Four protons and seven neutrons in the 0h11/2 shell with a Gaussian force: bounds on the lowest I = 57/2, T = 3/2 level

Four protons and seven neutrons occupy one j = 11/2 orbit, a finite basis of 24 states. In MeV,
H = −2 n₀ − 1.34 n₁ − 0.81 n₂ − 0.58 n₃ − 0.43 n₄ − 0.39 n₅ − 0.3 n₆ − 0.35 n₇ − 0.24 n₈ − 0.41 n₉ − 0.18 n₁₀ − 0.87 n₁₁,
where n_J counts the pairs of angular momentum J = 0, …, 11 (isospin 1 for even J, 0 for odd). The pair energies come, scaled and rounded, from an attraction ∝ exp(−r²/μ²) that is the same in all partial waves, with μ = 0.5 in units of the oscillator length. Bound E, the lowest of the 14 levels with total spin I = 57/2 and isospin T = 3/2.

Bounds are rounded outwards (lower ones down, upper ones up), and the certificate's collected terms down. Gaps and percentages come from the printed numbers.

⟨H⟩ depends only on the mean n_J ≥ 0, so minimizing it under any conditions that every state obeys bounds E from below. There are 11·10/2 = 55 pairs, so E ≥ 55·(−2) = −110. Written as a sum over pairs, T² fixes Y = n₀ + n₂ + n₄ + n₆ + n₈ + n₁₀ at T(T + 1)/2 + 3·11·9/8 = 39. Likewise I² fixes X = 2 n₁ + 6 n₂ + 12 n₃ + 20 n₄ + 30 n₅ + 42 n₆ + 56 n₇ + 72 n₈ + 90 n₉ + 110 n₁₀ + 132 n₁₁ at I(I + 1) + 11·9·j(j + 1) = 3363/4 + 14157/4 = 4380. These sum rules give −54.40, at n₀ ≈ 18.38, n₁₀ ≈ 20.62 and n₁₁ = 16.

The square of the rank-k multipole operator (k = 2, …, 11) can't be negative. Recoupled into pairs, it is G_k = 11 + 2 Σ R_k(J) n_J ≥ 0, with R_k(J) = −12(−1)^J{11/2 11/2 J; 11/2 11/2 k} (a 6j symbol). The isovector one (k ≥ 1) is G′_k = 33 + 2 (Σ_(J even) − 3 Σ_(J odd)) R_k(J) n_J ≥ 0. The SO(5) quasi-spin Casimir gives n₀ = [(11 − v)(19 − v)/4 + t(t + 1) − 15/4]/12 at seniority v and reduced isospin t. State counting allows (v, t) = (7, 1/2), (9, 3/2) and (9, 1/2), with n₀ = 3/4, 5/12 and 1/6, so 1/6 ≤ n₀ ≤ 3/4.

Of these 23 inequalities the minimum violates twelve. Each step imposes the violated one that raises the bound most. Only the closest runners-up are named, and bounds come from the unrounded minima.
1. Imposing n₀ ≤ 3/4 gives E ≥ −34.06, at n₀ = 3/4, n₂ ≈ 18.65, n₁₀ ≈ 19.60 and n₁₁ = 16. In its place, G₅ (which was −37) would give −39.97, G₃ (which was −32) would give −41.46 and G′₃ (which was −56) would give −43.30.
2. G₃ = 11 − (6006 n₀ + 4998 n₁ + 3198 n₂ + 1006 n₃ − 1058 n₄ − 2450 n₅ − 2730 n₆ − 1722 n₇ + 294 n₈ + 2358 n₉ + 2574 n₁₀ − 2178 n₁₁)/3003 is −15.6 there. Imposing G₃ ≥ 0 gives E ≥ −31.67, at n₀ = 3/4, n₂ ≈ 13.30, n₆ = 229/28, n₁₀ ≈ 16.77 and n₁₁ = 16. In its place, G′₃ (which was −40) would give −32.35, G′₁ (which was −63) would give −32.69 and G₁₁ (which was −13) would give −32.77.
3. G′₁ = 33 − (286 n₀ − 834 n₁ + 262 n₂ − 714 n₃ + 206 n₄ − 498 n₅ + 118 n₆ − 186 n₇ − 2 n₈ + 222 n₉ − 154 n₁₀ + 726 n₁₁)/143 is −62.8 there. Imposing G′₁ ≥ 0 gives E ≥ −28.89, at n₀ = 3/4, n₁ ≈ 4.32, n₂ ≈ 4.74, n₆ ≈ 13.01, n₁₀ ≈ 20.49 and n₁₁ ≈ 11.68. In its place, G′₂ (which was −9.5) would give −29.85.
4. G′₂ = 33 + (10010 n₀ − 27510 n₁ + 7562 n₂ − 15990 n₃ + 2690 n₄ + 210 n₅ − 2590 n₆ + 13314 n₇ − 5110 n₈ + 12090 n₉ − 550 n₁₀ − 18150 n₁₁)/5005 is −33.4 there. Imposing G′₂ ≥ 0 gives E ≥ −26.47, at n₀ = 3/4, n₁ ≈ 1.97, n₂ ≈ 6.46, n₆ ≈ 10.39, n₇ ≈ 4.01, n₁₀ ≈ 21.40 and n₁₁ ≈ 10.02. In its place, G₅ (which was −16) would give −28.18.
5. G₅ = 11 − (14586 n₀ + 8466 n₁ − 102 n₂ − 5950 n₃ − 5695 n₄ − 307 n₅ + 4953 n₆ + 4269 n₇ − 2445 n₈ − 5625 n₉ + 4851 n₁₀ − 1089 n₁₁)/7293 is −14.8 there. Imposing G₅ ≥ 0 gives E ≥ −25.73, at n₀ = 3/4, n₁ ≈ 2.25, n₂ ≈ 1.38, n₄ ≈ 12.57, n₆ ≈ 1.52, n₇ ≈ 3.53, n₁₀ ≈ 22.78 and n₁₁ ≈ 10.22. In its place, G′₄ (which was −10) would give −26.34.
6. G₄ = 11 + (6006 n₀ + 4326 n₁ + 1614 n₂ − 1058 n₃ − 2593 n₄ − 2345 n₅ − 525 n₆ + 1659 n₇ + 2373 n₈ + 333 n₉ − 2871 n₁₀ + 1089 n₁₁)/3003 is −10.8 there. Imposing G₄ ≥ 0 gives E ≥ −25.45, at n₀ = 3/4, n₁ ≈ 1.86, n₂ ≈ 2.91, n₄ ≈ 8.35, n₆ ≈ 1.94, n₇ ≈ 4.21, n₈ ≈ 5.05, n₁₀ ≈ 19.99 and n₁₁ ≈ 9.93. In its place, G′₄ (which was −24) would give −25.69.
7. G′₃ = 33 − (6006 n₀ − 14994 n₁ + 3198 n₂ − 3018 n₃ − 1058 n₄ + 7350 n₅ − 2730 n₆ + 5166 n₇ + 294 n₈ − 7074 n₉ + 2574 n₁₀ + 6534 n₁₁)/3003 is −4.1 there. Imposing G′₃ ≥ 0 gives E ≥ −25.29, at n₀ = 3/4, n₁ ≈ 1.92, n₂ ≈ 2.68, n₄ ≈ 8.04, n₆ ≈ 2.72, n₇ ≈ 3.76, n₈ ≈ 5.02, n₉ ≈ 0.633, n₁₀ ≈ 19.79 and n₁₁ ≈ 9.69. In its place, G′₄ (which was −12) would give −25.41.
8. G′₄ = 33 + (6006 n₀ − 12978 n₁ + 1614 n₂ + 3174 n₃ − 2593 n₄ + 7035 n₅ − 525 n₆ − 4977 n₇ + 2373 n₈ − 999 n₉ − 2871 n₁₀ − 3267 n₁₁)/3003 is −11.7 there. Imposing G′₄ ≥ 0 gives E ≥ −25.00, at n₀ = 3/4, n₁ ≈ 1.45, n₂ ≈ 3.56, n₄ ≈ 5.70, n₅ ≈ 1.58, n₆ ≈ 4.28, n₇ ≈ 1.88, n₈ ≈ 5.37, n₉ ≈ 1.66, n₁₀ ≈ 19.34 and n₁₁ ≈ 9.44.
Now all 23 hold. For a certificate, subtract the conditions with rounded multipliers, collect terms, and give all 55 pairs the lowest coefficient:
H ≥ H − 0.8555 (3/4 − n₀) − 0.2072 G₃ − 0.07821 G′₁ − 0.08573 G′₂ − 0.07584 G₅ − 0.008565 G₄ − 0.03417 G′₃ − 0.02514 G′₄ − 0.3852 (Y − 39) − 0.005703 (X − 4380)
≥ 28.7854 − 0.9778 n₀ − 0.9778 n₁ − 0.9778 n₂ − 0.8155 n₃ − 0.9779 n₄ − 0.9779 n₅ − 0.9779 n₆ − 0.9779 n₇ − 0.9779 n₈ − 0.9779 n₉ − 0.9778 n₁₀ − 0.9779 n₁₁
≥ 28.7854 − 55·0.9779 ≥ −25.00.
Leaving out one group at a time, the linear program falls to −30.25 without the G′_k, to −29.28 without the odd-rank G_k, to −26.31 without seniority and to −25.07 without the even-rank G_k.

Trial states in this sector bound E from above. One of greatest G₂, with n_J ≈ 0.44, 0.39, 1.95, 0.96, 3.91, 1.27, 6.00, 2.27, 9.78, 4.06, 16.91, 7.05, gives E ≤ −21.50. The best I = 57/2, T = 3/2 vector in 35 determinants (30 ms), with n_J ≈ 0.63, 0.53, 2.00, 0.61, 3.30, 1.31, 5.95, 2.52, 10.58, 4.12, 16.53, 6.90, gives E ≤ −21.76. The best vector's excess of 3.24 MeV over −25.00 comes from the certificate's terms (multiplier times value in the unrounded state), led by 0.08573·10.2 for G′₂ (27%), 0.07821·8.89 for G′₁ (21%), 0.2072·2.17 for G₃ (14%), 0.03417·11.4 for G′₃ (12%) and 0.02514·12.3 for G′₄ (10%).

For O of the form a†a†a† (T1) or a†a†a (T2), the three-body terms of O†O + OO† ≥ 0 cancel, which leaves 61 matrix conditions on the n_J, of size ≤ 12. Step 8 violates 26, above all T2 at rank 7/2 and isospin 1/2. That one implies 6 n₀ + 2 n₁ + 10 n₂ + 17 n₃ + 10 n₄ + 2 n₅ + 6 n₆ − 8 n₇ + 23 n₈ + 87 n₉ − 25 n₁₀ − 21 n₁₁ ≥ 0, where step 8 has −300, and this cut alone gives −24.47. With all 61, a minimum (uncertified) has n_J ≈ 0.75, 0.76, 2.40, 0.52, 3.62, 1.19, 5.88, 2.04, 9.71, 3.74, 16.64, 7.75.
conditions | E ≥ | gap | time
sum rules | −54.40 | 1793% | <1 ms
linear program | −25.00 | 178% | 5 ms
+ T1 | −24.55 | 153% | 40 ms
+ T2 | −22.87 | 61% | 0.1 s
Gaps to the upper bound are shares of the 1.82 MeV spread of the pair energies. So −22.87 ≤ E ≤ −21.76 MeV, with the lower bound from the T2 row, whose own certificate isn't printed.

For 11 nucleons and I = 57/2, each isospin has its own value of Y, and so its own two lower bounds and upper bound:
T | levels | linear program | + T1, T2 | E ≤
1/2 | 26 | −25.79 | −23.77 | −22.70
3/2 | 14 | −25.00 | −22.87 | −21.76
5/2 | 1 | −23.68 | −21.12 | −19.91
The best trial state has T = 1/2, but these figures don't exclude T = 3/2 as the lowest.